Three-index conditions on a few orbitals: BrCCl, (8e, 7o)

The model geometry is Cs, with these bond lengths in Å: C–Cl 1.71; C–Br 1.89. Angle: Br–C–Cl 110°. H is the Coulomb Hamiltonian of 8 electrons in the 7 natural orbitals of a ¹A′ CASSCF/def2-SVP solution, with 25 inner orbitals (19 a′, 6 a″) kept full. This finite model is defined by its integrals in double precision, and its lower bounds say nothing about the continuum.

Orbitals (Cs labels; main atomic weights):
1 (a″): π(C–Cl, C–Br); Cl 3p 54%, Br 4p 29%
2 (a′): σ(C–Cl); Cl 3p 49%, C 2s 31%
3 (a′): σ(C–Br); Br 4p 49%, C 2p 32%
4 (a′): on C; C 2p 52%, C 2s 39%
5 (a″): π*(C–Cl, C–Br); C 2p 82%, Cl 3p 10%
6 (a′): σ*(C–Br); C 2p 41%, Br 4p 37%
7 (a′): σ*(C–Cl); C 2p 48%, Cl 3p 32%

The determinant Φ with occupations |2222000⟩ lies at −3069.1636 hartree. E is H's lowest singlet eigenvalue, in millihartree (mEh) from there, and −E will be called the correlation energy. On which orbitals must T1 and T2′ be imposed to mend the DQG lower bound?

Energy bounds are rounded outwards (lower ones down, upper ones up). The gaps and percentages that follow come from the printed numbers.

⟨H⟩ is linear in the one- and two-electron density matrices (the moments), so its minimum under conditions that every state obeys is a lower bound, here certified in interval arithmetic. The minimizing moments are called the optimum. With annihilators a, occupations n = a†a and their total N, ⟨B†B⟩ ≥ 0 for any linear combination B of monomials aa (D), a†a† (Q) or a†a (G). For aaa (T1) or a†aa (T2), the three-electron terms cancel in ⟨B†B + BB†⟩ ≥ 0. T2′ is ⟨B†B + CC†⟩ ≥ 0, where C is of type a†aa and B adds single annihilators to it. The moments are spin-invariant, and obey the sum rules ⟨X(N − 8)⟩ = ⟨XS_z⟩ = 0 for X = 1 or a†a.

Full CI (260 ¹A′ functions) gives a state Ψ with the leading weights |2222000⟩ 0.927, |2220200⟩ 0.026, |2202020⟩ 0.0056, |2022002⟩ 0.0037, |1122101⟩ 0.0033, |2211020⟩ 0.0030 and occupations 1.982, 1.974, 1.969, 1.926, 0.079, 0.038, 0.032. Ψ proves E ≤ −77.477 and is numerically exact, so a lower bound's gap to that is its own slack. DQG gives E ≥ −84.94 in 0.09 s, a gap of 7.463 mEh, or 9.6% of the correlation energy.

Restricted to k orbitals, T1 and T2′ are matrices with one row for each operator, or k(2k² − k + 1) spin-adapted rows. The DQG optimum, with (uncertified) occupations 1.979, 1.969, 1.964, 1.908, 0.099, 0.044, 0.037, violates them by over 10⁻⁵ on 1 of the 21 pairs, 16 of the 35 triples and 34 of the 35 quadruples of orbitals. An eigenvalue is the least value of a condition's mean square over B with coefficients of norm 1. Each line below adds the conditions on one of the most violated sets to DQG, or on all sets of a size at once, as separate matrices.
orbitals | rows | lowest eigenvalue | E ≥ | DQG gap closed
{2,4} | 14 | −0.00061 | −84.93 | 0.1%
{2,4,5} | 48 | −0.0027 | −84.88 | 0.8%
{2,3,4} | 48 | −0.0022 | −84.68 | 3.5%
{2,3,7} | 48 | −0.0016 | −84.84 | 1.3%
{2,3,4,5} | 116 | −0.0056 | −84.35 | 7.9%
{2,4,6,7} | 116 | −0.0045 | −84.23 | 9.5%
{3,4,6,7} | 116 | −0.0044 | −84.50 | 5.9%
{2,3,4,7} | 116 | −0.0036 | −84.05 | 12%
all pairs | 294 | – | −84.93 | 0.1%
all triples | 1680 | – | −84.54 | 5.4%
all quadruples | 4060 | – | −82.69 | 30%

Now grow the best of those quadruples, 2 [σ(C–Cl)], 3 [σ(C–Br)], 4 [on C] and 7 [σ*(C–Cl)], by adding each time the orbital that exposes the lowest eigenvalue. The DQG optimum violates T1 on the set. Take B₁ = a₇↑a₄↑a₃↑ and B₂ = a₇↑a₄↑a₂↑ (braces are anticommutators).
rounded mean of | Ψ | DQG
{B₁†, B₁} = n₃↑n₄↑n₇↑ + (1−n₃↑)(1−n₄↑)(1−n₇↑) = 1 − n₃↑ − n₄↑ − n₇↑ + n₃↑n₄↑ + n₃↑n₇↑ + n₄↑n₇↑ | 0.00810 | 0.00747
{B₂†, B₂} = n₂↑n₄↑n₇↑ + (1−n₂↑)(1−n₄↑)(1−n₇↑) | 0.00444 | 0.00355
{B₁†, B₂} = [n₄↑n₇↑ − (1−n₄↑)(1−n₇↑)]a†₃↑a₂↑ = −(1 − n₄↑ − n₇↑)a†₃↑a₂↑ | −0.00535 | −0.00553
In the last column the cross term's size exceeds the Cauchy–Schwarz limit √(0.00747×0.00355) = 0.00515. For B = 2B₁ + 3B₂, ⟨B†B + BB†⟩ = 4×0.00747 + 9×0.00355 − 12×0.00553 = −0.00453, against 0.00816 in Ψ.
The DQG optimum violates T2′ on the set. Take B₁ = a†₄↓a₄↑a₂↑ and B₂ = a†₂↓a₄↑a₂↑.
rounded mean of | Ψ | DQG
{B₁†, B₁} = n₂↑n₄↑(1−n₄↓) + (1−n₂↑)(1−n₄↑)n₄↓ = n₄↓ + n₂↑n₄↑ − n₂↑n₄↓ − n₄↑n₄↓ | 0.0044 | 0.0077
{B₂†, B₂} = n₂↑(1−n₂↓)n₄↑ + (1−n₂↑)n₂↓(1−n₄↑) | 0.0046 | 0.0023
{B₁†, B₂} = −[n₂↑n₄↑ − (1−n₂↑)(1−n₄↑)]a†₂↓a₄↓ = (1 − n₂↑ − n₄↑)a†₂↓a₄↓ | 0.0035 | 0.0049
In the last column the cross term's size exceeds the Cauchy–Schwarz limit √(0.0077×0.0023) = 0.0042. For B = B₁ − 2B₂, ⟨B†B + BB†⟩ = 0.0077 + 4×0.0023 − 4×0.0049 = −0.0027, against 0.0088 in Ψ. With 116 rows on {2,3,4,7} (0.1 s), E ≥ −84.05: 12% of the DQG gap is closed.

Adding orbital 1, 5 or 6 would expose an eigenvalue of −0.0013, −0.0039 or −0.0068, so 6 [σ*(C–Br)] is next. The previous optimum violates T1 on the enlarged set. Take B₁ = a₇↑a₄↑a₃↑ and B₂ = a₆↑a₄↑a₃↑.
rounded mean of | Ψ | optimum
{B₁†, B₁} = n₃↑n₄↑n₇↑ + (1−n₃↑)(1−n₄↑)(1−n₇↑) = 1 − n₃↑ − n₄↑ − n₇↑ + n₃↑n₄↑ + n₃↑n₇↑ + n₄↑n₇↑ | 0.0081 | 0.0089
{B₂†, B₂} = n₃↑n₄↑n₆↑ + (1−n₃↑)(1−n₄↑)(1−n₆↑) | 0.0030 | 0.0022
{B₁†, B₂} = [n₃↑n₄↑ − (1−n₃↑)(1−n₄↑)]a†₇↑a₆↑ = −(1 − n₃↑ − n₄↑)a†₇↑a₆↑ | −0.0039 | −0.0058
In the last column the cross term's size exceeds the Cauchy–Schwarz limit √(0.0089×0.0022) = 0.0044. For B = B₁ + 2B₂, ⟨B†B + BB†⟩ = 0.0089 + 4×0.0022 − 4×0.0058 = −0.0055, against 0.0045 in Ψ.
The previous optimum violates T2′ on the enlarged set. Take B₁ = a†₇↓a₆↑a₂↑, B₂ = a†₇↓a₆↑a₄↑ and B₃ = a†₇↓a₆↑a₃↑.
rounded mean of | Ψ | optimum
{B₁†, B₁} = n₂↑n₆↑(1−n₇↓) + (1−n₂↑)(1−n₆↑)n₇↓ = n₇↓ + n₂↑n₆↑ − n₂↑n₇↓ − n₆↑n₇↓ | 0.0195 | 0.0188
{B₂†, B₂} = n₄↑n₆↑(1−n₇↓) + (1−n₄↑)(1−n₆↑)n₇↓ | 0.0137 | 0.0126
{B₃†, B₃} = n₃↑n₆↑(1−n₇↓) + (1−n₃↑)(1−n₆↑)n₇↓ | 0.0092 | 0.0074
{B₁†, B₂} = [n₆↑(1−n₇↓) − (1−n₆↑)n₇↓]a†₂↑a₄↑ = (n₆↑ − n₇↓)a†₂↑a₄↑ | −0.0007 | −0.0004
{B₁†, B₃} = [n₆↑(1−n₇↓) − (1−n₆↑)n₇↓]a†₂↑a₃↑ = (n₆↑ − n₇↓)a†₂↑a₃↑ | 0.0072 | 0.0080
{B₂†, B₃} = [n₆↑(1−n₇↓) − (1−n₆↑)n₇↓]a†₄↑a₃↑ = (n₆↑ − n₇↓)a†₄↑a₃↑ | 0.0080 | 0.0083
For B = B₁ + B₂ − 2B₃, the last column gives ⟨B†B + BB†⟩ = 0.0188 + 0.0126 + 4×0.0074 − 2×0.0004 − 4×0.0080 − 4×0.0083 = −0.0050, against 0.0078 in Ψ. With 230 rows on {2,3,4,6,7} (0.3 s), E ≥ −81.31: 49% of the DQG gap is closed.

Adding orbital 1 or 5 would expose an eigenvalue of −0.0023 or −0.0041, so 5 [π*(C–Cl, C–Br)] is next. The previous optimum violates T1 on the enlarged set. Take B₁ = a₆↑a₅↑a₂↓, B₂ = a₇↑a₅↑a₂↓, B₃ = a₇↑a₅↑a₄↓ and B₄ = a₆↑a₅↑a₄↓.
rounded mean of | Ψ | optimum
{B₁†, B₁} = n₂↓n₅↑n₆↑ + (1−n₂↓)(1−n₅↑)(1−n₆↑) = 1 − n₂↓ − n₅↑ − n₆↑ + n₂↓n₅↑ + n₂↓n₆↑ + n₅↑n₆↑ | 0.00842 | 0.01000
{B₂†, B₂} = n₂↓n₅↑n₇↑ + (1−n₂↓)(1−n₅↑)(1−n₇↑) | 0.00540 | 0.00625
{B₃†, B₃} = n₄↓n₅↑n₇↑ + (1−n₄↓)(1−n₅↑)(1−n₇↑) | 0.00656 | 0.00475
{B₄†, B₄} = n₄↓n₅↑n₆↑ + (1−n₄↓)(1−n₅↑)(1−n₆↑) | 0.00482 | 0.00305
{B₁†, B₂} = [n₂↓n₅↑ − (1−n₂↓)(1−n₅↑)]a†₆↑a₇↑ = −(1 − n₂↓ − n₅↑)a†₆↑a₇↑ | 0.00187 | 0.00194
{B₁†, B₃} = [n₅↑ + (1−n₅↑)]a†₂↓a†₆↑a₇↑a₄↓ = a†₂↓a†₆↑a₇↑a₄↓ | 0.00164 | 0.00198
{B₁†, B₄} = [n₅↑n₆↑ − (1−n₅↑)(1−n₆↑)]a†₂↓a₄↓ = −(1 − n₅↑ − n₆↑)a†₂↓a₄↓ | 0.00311 | 0.00377
{B₂†, B₃} = [n₅↑n₇↑ − (1−n₅↑)(1−n₇↑)]a†₂↓a₄↓ = −(1 − n₅↑ − n₇↑)a†₂↓a₄↓ | 0.00276 | 0.00362
{B₂†, B₄} = [n₅↑ + (1−n₅↑)]a†₂↓a†₇↑a₆↑a₄↓ = a†₂↓a†₇↑a₆↑a₄↓ | 0.00106 | 0.00129
{B₃†, B₄} = [n₄↓n₅↑ − (1−n₄↓)(1−n₅↑)]a†₇↑a₆↑ = −(1 − n₄↓ − n₅↑)a†₇↑a₆↑ | −0.00104 | −0.00121
For B = 2B₁ + 2B₂ − 3B₃ − 4B₄, the last column gives ⟨B†B + BB†⟩ = 4×0.01000 + 4×0.00625 + 9×0.00475 + 16×0.00305 + 8×0.00194 − 12×0.00198 − 16×0.00377 − 12×0.00362 − 16×0.00129 − 24×0.00121 = −0.00513, against 0.06192 in Ψ.
The previous optimum violates T2′ on the enlarged set. Take B₁ = a†₅↓a₇↑a₄↑, B₂ = a†₇↓a₅↑a₂↑, B₃ = a†₅↓a₇↑a₃↑ and B₄ = a†₅↓a₇↑a₂↑, with {B₁†, B₂} = {B₂†, B₃} = 0.
rounded mean of | Ψ | optimum
{B₁†, B₁} = n₄↑(1−n₅↓)n₇↑ + (1−n₄↑)n₅↓(1−n₇↑) = n₅↓ − n₄↑n₅↓ + n₄↑n₇↑ − n₅↓n₇↑ | 0.03925 | 0.04047
{B₂†, B₂} = n₂↑n₅↑(1−n₇↓) + (1−n₂↑)(1−n₅↑)n₇↓ | 0.04016 | 0.03941
{B₃†, B₃} = n₃↑(1−n₅↓)n₇↑ + (1−n₃↑)n₅↓(1−n₇↑) | 0.01109 | 0.01109
{B₄†, B₄} = n₂↑(1−n₅↓)n₇↑ + (1−n₂↑)n₅↓(1−n₇↑) | 0.00830 | 0.00678
{B₁†, B₃} = [(1−n₅↓)n₇↑ − n₅↓(1−n₇↑)]a†₄↑a₃↑ = −(n₅↓ − n₇↑)a†₄↑a₃↑ | 0.00122 | 0.00080
{B₁†, B₄} = [(1−n₅↓)n₇↑ − n₅↓(1−n₇↑)]a†₄↑a₂↑ = −(n₅↓ − n₇↑)a†₄↑a₂↑ | −0.00843 | −0.00824
{B₂†, B₄} = −[n₂↑ + (1−n₂↑)]a†₅↑a†₅↓a₇↓a₇↑ = −a†₅↑a†₅↓a₇↓a₇↑ | −0.00751 | −0.00994
{B₃†, B₄} = [(1−n₅↓)n₇↑ − n₅↓(1−n₇↑)]a†₃↑a₂↑ = −(n₅↓ − n₇↑)a†₃↑a₂↑ | −0.00597 | −0.00632
For B = B₁ + B₂ + 2B₃ + 4B₄, the last column gives ⟨B†B + BB†⟩ = 0.04047 + 0.03941 + 4×0.01109 + 16×0.00678 + 4×0.00080 − 8×0.00824 − 8×0.00994 − 16×0.00632 = −0.01064, against 0.03841 in Ψ. With 402 rows on {2,3,4,5,6,7} (0.5 s), E ≥ −80.26: 63% of the DQG gap is closed.

Orbital 1 [π(C–Cl, C–Br)] comes last. With 644 rows on {1,2,3,4,5,6,7} (1.4 s), E ≥ −77.828: 95% of the DQG gap is closed, and 0.351 mEh (0.45% of the correlation energy) is left.

Leaving one orbital out loses part of the full gain, from DQG to T1 and T2′ on all orbitals:
orbital | occupation in Ψ | E ≥ | share of the full gain lost
1 [π(C–Cl, C–Br)] | 1.982 | −80.26 | 34%
2 [σ(C–Cl)] | 1.974 | −83.25 | 76%
3 [σ(C–Br)] | 1.969 | −82.64 | 68%
4 [on C] | 1.926 | −82.63 | 68%
5 [π*(C–Cl, C–Br)] | 0.079 | −80.83 | 42%
6 [σ*(C–Br)] | 0.038 | −82.48 | 65%
7 [σ*(C–Cl)] | 0.032 | −82.33 | 63%

So 5 of the 7 orbitals, with 36% of the rows, bring 51% of what all 7 gain.